Anticommutation bounds for Ising bonds with mixed axes in a field on an elongated square bipyramid

With Pauli matrices X, Y, Z on 10 sites, H is the sum of
−XᵢXⱼ on i–j = 2–9, 4–9, 5–10, 7–10
−3ZᵢZⱼ on i–j = 1–5, 2–6, 3–7, 4–8
−3YᵢYⱼ on i–j = 1–2, 1–4, 1–9, 2–3, 3–4, 3–9, 5–6, 5–8, 6–7, 6–10, 7–8, 8–10
−Zᵢ on every site
Bound its lowest eigenvalue E₀.

Bounds, including those on the stars' eigenvalues, are rounded outwards (lower ones down, upper ones up). Percentages come from the printed bounds.

The 30 terms alone give E₀ ≥ −14×1 − 16×3 = −62. If strings P anticommute in pairs, (Σ cP)² = Σ c². Split H into such groups, and add up their minima:
  −X₂X₉ − 3Z₂Z₆ − 3Y₂Y₃ ≥ −√19
  −X₄X₉ − 3Z₄Z₈ − 3Y₁Y₄ ≥ −√19
  −X₅X₁₀ − 3Z₁Z₅ − 3Y₅Y₈ ≥ −√19
  −X₇X₁₀ − 3Z₃Z₇ − 3Y₇Y₈ ≥ −√19
  −3Y₁Y₂ − Z₂ ≥ −√10
  −3Y₁Y₉ − Z₁ ≥ −√10
  −3Y₃Y₄ − Z₄ ≥ −√10
  −3Y₃Y₉ − Z₉ ≥ −√10
  −3Y₅Y₆ − Z₅ ≥ −√10
  −3Y₆Y₇ − Z₇ ≥ −√10
  −3Y₆Y₁₀ − Z₆ ≥ −√10
  −3Y₈Y₁₀ − Z₈ ≥ −√10
  −Z₃ ≥ −1
  −Z₁₀ ≥ −1
So E₀ ≥ −4×√19 − 8×√10 − 2×1 ≥ −44.734.

Halving some terms between two groups does better:
  −0.5X₂X₉ − 1.5Z₂Z₆ − 3Y₂Y₃ ≥ −√11.5
  −0.5X₂X₉ − 1.5Y₁Y₂ − Z₂ ≥ −√3.5
  −0.5X₄X₉ − 1.5Z₄Z₈ − 3Y₁Y₄ ≥ −√11.5
  −0.5X₄X₉ − 1.5Z₄Z₈ − 1.5Y₃Y₄ ≥ −√4.75
  −0.5X₅X₁₀ − 1.5Z₁Z₅ − 3Y₅Y₈ ≥ −√11.5
  −0.5X₅X₁₀ − 1.5Y₈Y₁₀ − Z₁₀ ≥ −√3.5
  −0.5X₇X₁₀ − 1.5Z₃Z₇ − 3Y₆Y₇ ≥ −√11.5
  −0.5X₇X₁₀ − 1.5Z₃Z₇ − 1.5Y₇Y₈ ≥ −√4.75
  −1.5Z₁Z₅ − 3Y₁Y₉ ≥ −√11.25
  −1.5Z₂Z₆ − 3Y₆Y₁₀ ≥ −√11.25
  −1.5Y₁Y₂ − Z₁ ≥ −√3.25
  −1.5Y₃Y₄ − Z₄ ≥ −√3.25
  −1.5Y₃Y₉ − Z₃ ≥ −√3.25
  −1.5Y₃Y₉ − Z₉ ≥ −√3.25
  −1.5Y₅Y₆ − Z₅ ≥ −√3.25
  −1.5Y₅Y₆ − Z₆ ≥ −√3.25
  −1.5Y₇Y₈ − Z₇ ≥ −√3.25
  −1.5Y₈Y₁₀ − Z₈ ≥ −√3.25
So E₀ ≥ −4×√11.5 − 2×√3.5 − 2×√4.75 − 2×√11.25 − 8×√3.25 ≥ −42.796.

Or split H into stars, each with the field on a site and half of each of its bonds. Their lowest eigenvalues are at least −5.148 for {1,3,6,8}, −3.938 for {2,4,5,7} and −3.317 for {9,10}, so E₀ ≥ −42.978.

From above, take a stabilizer state with Y₁Y₂ = Y₁Y₄ = Y₁Y₉ = Y₂Y₃ = Y₅Y₆ = Y₅Y₈ = Y₆Y₇ = Y₆Y₁₀ = +1. Then Y₃Y₄ = Y₁Y₂·Y₁Y₄·Y₂Y₃ = +1, Y₃Y₉ = Y₁Y₂·Y₁Y₉·Y₂Y₃ = +1, Y₇Y₈ = Y₅Y₆·Y₅Y₈·Y₆Y₇ = +1 and Y₈Y₁₀ = Y₅Y₆·Y₅Y₈·Y₆Y₁₀ = +1. The other 18 terms average 0, as each anticommutes with one of these (X₂X₉ with Y₁Y₂, X₄X₉ with Y₁Y₄, X₅X₁₀ with Y₅Y₆, X₇X₁₀ with Y₆Y₇, Z₁Z₅ with Y₁Y₂, Z₂Z₆ with Y₁Y₂, Z₃Z₇ with Y₂Y₃, Z₄Z₈ with Y₁Y₄, …). So E₀ ≤ −12×3 = −36.

Diagonalization certifies −38.42957 ≤ E₀ ≤ −38.42956. Relative to that upper bound, the groups are 11% off, the stars 12% and the stabilizer state 6.3%. A moment bound minimizes ⟨H⟩ requiring only ⟨O†O⟩ ≥ 0, for O in the span of 1 and:
  the 30 single Paulis (25 moments after symmetry): E₀ ≥ −52.167, 36% off
  the 30 terms, knowing only which anticommute (Lovász): E₀ ≥ −42.439, 10% off
  the terms, with their true products (70 moments): E₀ ≥ −40.955, 6.6% off
  + all strings on a site or bond (319 moments, 0.7 s): E₀ ≥ −38.747, 0.83% off
  + products of touching terms (493 moments, 0.9 s): E₀ ≥ −38.474, 0.12% off
  + products of any two terms (1672 moments, 44 s): E₀ ≥ −38.4296, <0.001% off

Uncertified means of each type of term:
term | Lovász | last relaxation | a ground state
XX | 0.124 | 0.098 | 0.098
ZZ | 0.520 | 0.237 | 0.237
YY | 0.848 | 0.918 | 0.918
Z | 0.517 | 0.212 | 0.212